A lower bound on the ¹D energy of Ag⁴³⁺, starting from three moments of the distance between electrons

In Ag⁴³⁺, N = 4 electrons move around a fixed nucleus of charge Z = 47. In atomic units their nonrelativistic Hamiltonian is H = Σ h_i + Σ 1/r_ij, with h = −½∇² − Z/r and the second sum over the 6 pairs. We bound E, the lowest energy with total spin S = 0, orbital angular momentum L = 2 and even parity, in the continuum and not just in a basis set. H conserves those and the z components of S and L, so we fix them all. States and levels of H always mean those of this sector. Working is shown rounded, but the final bounds have been verified in interval arithmetic from the exact integrals. Bounds on E are rounded outwards, and the windows between them come from the printed numbers. Some other working uses unrounded values, so its last digits may not match, and a number printed as zero may only be small.

Shells and pairs
The levels of h are −Z²/2n², which is −1104.5 for the K shell (1s) and −276.125 for the L shell (2s and 2p). Call everything orthogonal to them external, or X. There h ≥ −Z²/18 = −122.7. The lowest occupation of the shells is K²L², with a one-electron energy of −(5/4)Z² = −2761.25. Its only ¹D term comes from the configuration 1s² 2p².

The mean of any function of r₁₂ in a pair state is a combination of the direct and exchange radial integrals F^k and G^k of its k-th Legendre component. For Z = 1 these are:
integral | r₁₂ | 1/r₁₂ | 1/r₁₂²
F⁰(1s,1s) | 35/16 | 5/8 | 2/3
F⁰(1s,2s) | 1007/162 | 17/81 | 0.09007
G⁰(1s,2s) | −896/19683 | 16/729 | 512/10935
F⁰(1s,2p) | 2549/486 | 59/243 | 0.08833
G¹(1s,2p) | −896/2187 | 112/2187 | 256/3645
F⁰(2p,2p) | 1815/256 | 93/512 | 11/210
F²(2p,2p) | −165/256 | 45/512 | 2/21

They scale as 1/Z, Z and Z². Here are the pair states at Z = 47, with the mean number of pairs that the ¹D term has in each.
pair | number | integrals | ⟨r₁₂⟩ | ⟨1/r₁₂⟩ | ⟨1/r₁₂²⟩
1s² ¹S | 1 | F⁰ | 0.04654 | 29.38 | 1473
1s2s ¹S | 0 | F⁰ + G⁰ | 0.1313 | 10.90 | 302.4
1s2s ³S | 0 | F⁰ − G⁰ | 0.1332 | 8.833 | 95.53
1s2p ¹P° | 1 | F⁰ + (1/3)G¹ | 0.1087 | 12.21 | 246.8
1s2p ³P° | 3 | F⁰ − (1/3)G¹ | 0.1145 | 10.61 | 143.4
2p² ¹D | 1 | F⁰ + (1/25)F² | 0.1503 | 8.702 | 124.1

The upper bound
Summed over the pairs, the repulsion is 29.38 + 12.21 + 3·10.61 + 8.702 = 82.1, so the hydrogenic state has the energy −2679.1. With Z − q in place of Z in its orbitals, it has −(5/4)(Z² − q²) + 1.747(Z − q). That is least at q = 0.699, and gives E ≤ −2679.7. Hydrogenic orbitals with the separate charges 46.6 for 1s and 45 for 2p give E ≤ −2680.2.

A first lower bound
Bazley's inequality says that 1/r₁₂ ≥ Π(Π r₁₂ Π)⁻¹Π for any projector Π on pair states. For each pair we may choose Π according to where the other electrons are, since that commutes with everything that acts on the pair. Take Π to project on the KK, KL or LL pair states, whichever makes the number of K electrons 2. The resulting Hamiltonian conserves the occupation of the shells. With two K electrons, each pair within the K and L shells keeps a repulsion of 1/⟨r₁₂⟩. All other pairs keep nothing.

In K²L² the repulsion kept is 21.49 + 9.201 + 3·8.734 + 6.653 = 63.5, which gives an energy of −2697.7. In K²LX, the K and L electrons must have spin 1/2. Of such terms, 1s² 2s ²S keeps the least repulsion, 21.49 + (1/2)·7.617 + (3/2)·7.506 = 36.6. In the same way, each other occupation that occurs in the sector has a floor under its energy.
occupation | one-electron energy ≥ | lowest term | repulsion kept | floor
K²LX | −2607.8 | 1s² 2s ²S | 36.6 | −2571.3
K²X² | −2454.4 | 1s² ¹S | 21.5 | −2433.0
KL³ | −1932.9 | – | 0 | −1932.9
KL²X | −1779.5 | – | 0 | −1779.5
KLX² | −1626.1 | – | 0 | −1626.1
L⁴ | −1104.5 | – | 0 | −1104.5
L³X | −951.1 | – | 0 | −951.1
L²X² | −797.7 | – | 0 | −797.7
Of the remaining occupations that symmetry doesn't rule out, KX³ has the lowest floor, −1472.7.
Every floor is higher, so E ≥ −2697.8.

Spending the spare energy
The other occupations have energy to spare, and we can trade it for more repulsion in the lowest one. Write V = 1/r₁₂, W = Π(Π r₁₂ Π)⁻¹Π and Q = 1 − Π. Bazley's inequality loses Δ = ΠVΠ − W. For any operator Y, expanding (1 − r₁₂Y)†V(1 − r₁₂Y) ≥ 0 gives V ≥ Y + Y† − Y†r₁₂Y. With Y = (1 − τ)W + τVΠ, that is V ≥ ΠVΠ − (1 − τ)²Δ + τ(QVΠ + ΠVQ). The last term takes the pair out of Π, and we remove it by completing a square with any κ > 0:
V ≥ ΠVΠ − (1 − τ)²Δ − τ²σ²/κ − κQ, where σ² = ΠV²Π − (ΠVΠ)².
The best τ is Δκ/(Δκ + σ²), which recovers τΔ. In return, a pair that is outside Π now attracts with strength κ. We use this only where the other electrons' shells are those of K²L² less a pair in Π, with its own κ and τ for KK, KL and LL pairs, and keep Bazley's inequality elsewhere.

For example, 1s2p ³P° has Δ = 10.61 − 1/0.1145 = 1.88 and σ² = 143.4 − 10.61² = 30.8. For small κ a class of pairs recovers about κΔ²/σ². Q can be divided as well. Let a pair with both electrons external pay κ′ in place of κ. If σ′² is the share of σ² that comes from such states, then σ²/κ becomes (σ² − σ′²)/κ + σ′²/κ′. Finding σ′² takes further exact integrals, beyond the three moments. Summed over the pairs:
pairs | Δ | σ² | σ′² | Δ²/σ²
KK | 7.89 | 610 | 423 | 0.10
KL | 8.64 | 190 | 70.8 | 0.39
LL | 2.05 | 48.4 | 28.4 | 0.087

Each other occupation pays for every pair whose removal leaves the same shells as removing a pair from K²L². Its spare energy, the height of its floor above −2697.7, has to cover both that payment and the gain in the bound.
occupation | spare energy | payment
K²LX | 126.4 | 2κ_KL + κ_LL
K²X² | 264.8 | κ′_LL
KL³ | 764.8 | 3κ_KK + 3κ_KL
KL²X | 918.2 | κ_KK + 2κ_KL
KLX² | 1072 | κ′_KL
L⁴ | 1593 | 6κ_KK
L³X | 1747 | 3κ_KK
L²X² | 1900 | κ′_KK

The occupation with the least to spare for each payment is K²LX. A unit of its spare energy buys at first 0.39/2 = 0.20 from KL pairs or 0.087 from LL pairs, if κ′ = κ. It pays nothing for KK pairs, so only the other occupations limit κ_KK. We optimize the prices in several forms, to two digits, and note which occupation has the least left over.
form | κ_KK | κ_KL | κ_LL | κ′_KK | κ′_KL | κ′_LL | least left over | gain
all equal | 39 | 39 | 39 | 39 | 39 | 39 | K²LX | 9.4
only KK pairs | 250 | 0 | 0 | 250 | 0 | 0 | KL³ | 6.0
only KK and KL pairs | 190 | 57 | 0 | 190 | 57 | 0 | K²LX | 11.8
only KK and LL pairs | 250 | 0 | 110 | 250 | 0 | 110 | KL³ | 7.7
κ′ = κ in each class | 200 | 43 | 27 | 200 | 43 | 27 | K²LX | 12.5
all free | 200 | 43 | 25 | 1800 | 1000 | 240 | K²LX | 14.8

The proof
KK pairs: σ²/κ is 187/200 + 423/1800 = 1.17, so take τ = 0.87 ≈ 7.89/(7.89 + 1.17). The loss is 0.13²·7.89 + 0.87²·1.17 = 1.02.
KL pairs: σ²/κ is 119/43 + 70.8/1000 = 2.85, so take τ = 0.75 ≈ 8.64/(8.64 + 2.85). The loss is 0.25²·8.64 + 0.75²·2.85 = 2.14.
LL pairs: σ²/κ is 20.0/25 + 28.4/240 = 0.919, so take τ = 0.69 ≈ 2.05/(2.05 + 0.919). The loss is 0.31²·2.05 + 0.69²·0.919 = 0.635.
So K²L² keeps a repulsion of 82.1 − 3.8 = 78.3, for an energy of −2682.9. After paying, the lowest other floors are −2571.3 − 2·43 − 25 = −2682.3 for K²LX, −2433.0 − 240 = −2673.0 for K²X² and −1932.9 − 3·200 − 3·43 = −2661.9 for KL³.

Result
−2683.0 ≤ E ≤ −2680.2. The window of 2.8 is 3.4% of the hydrogenic state's repulsion, where Bazley's inequality alone left 17.6. For comparison, we try the hydrogenic states of four other terms, each at its best q. Two come out below our window, and the higher of those is 1s² 2s 2p ³P°. It has a repulsion of 1.624Z, so with q = 0.650 its energy is at most −2685.4. That proves that the lowest ¹D state lies at least 2.4 above the lowest ³P° state.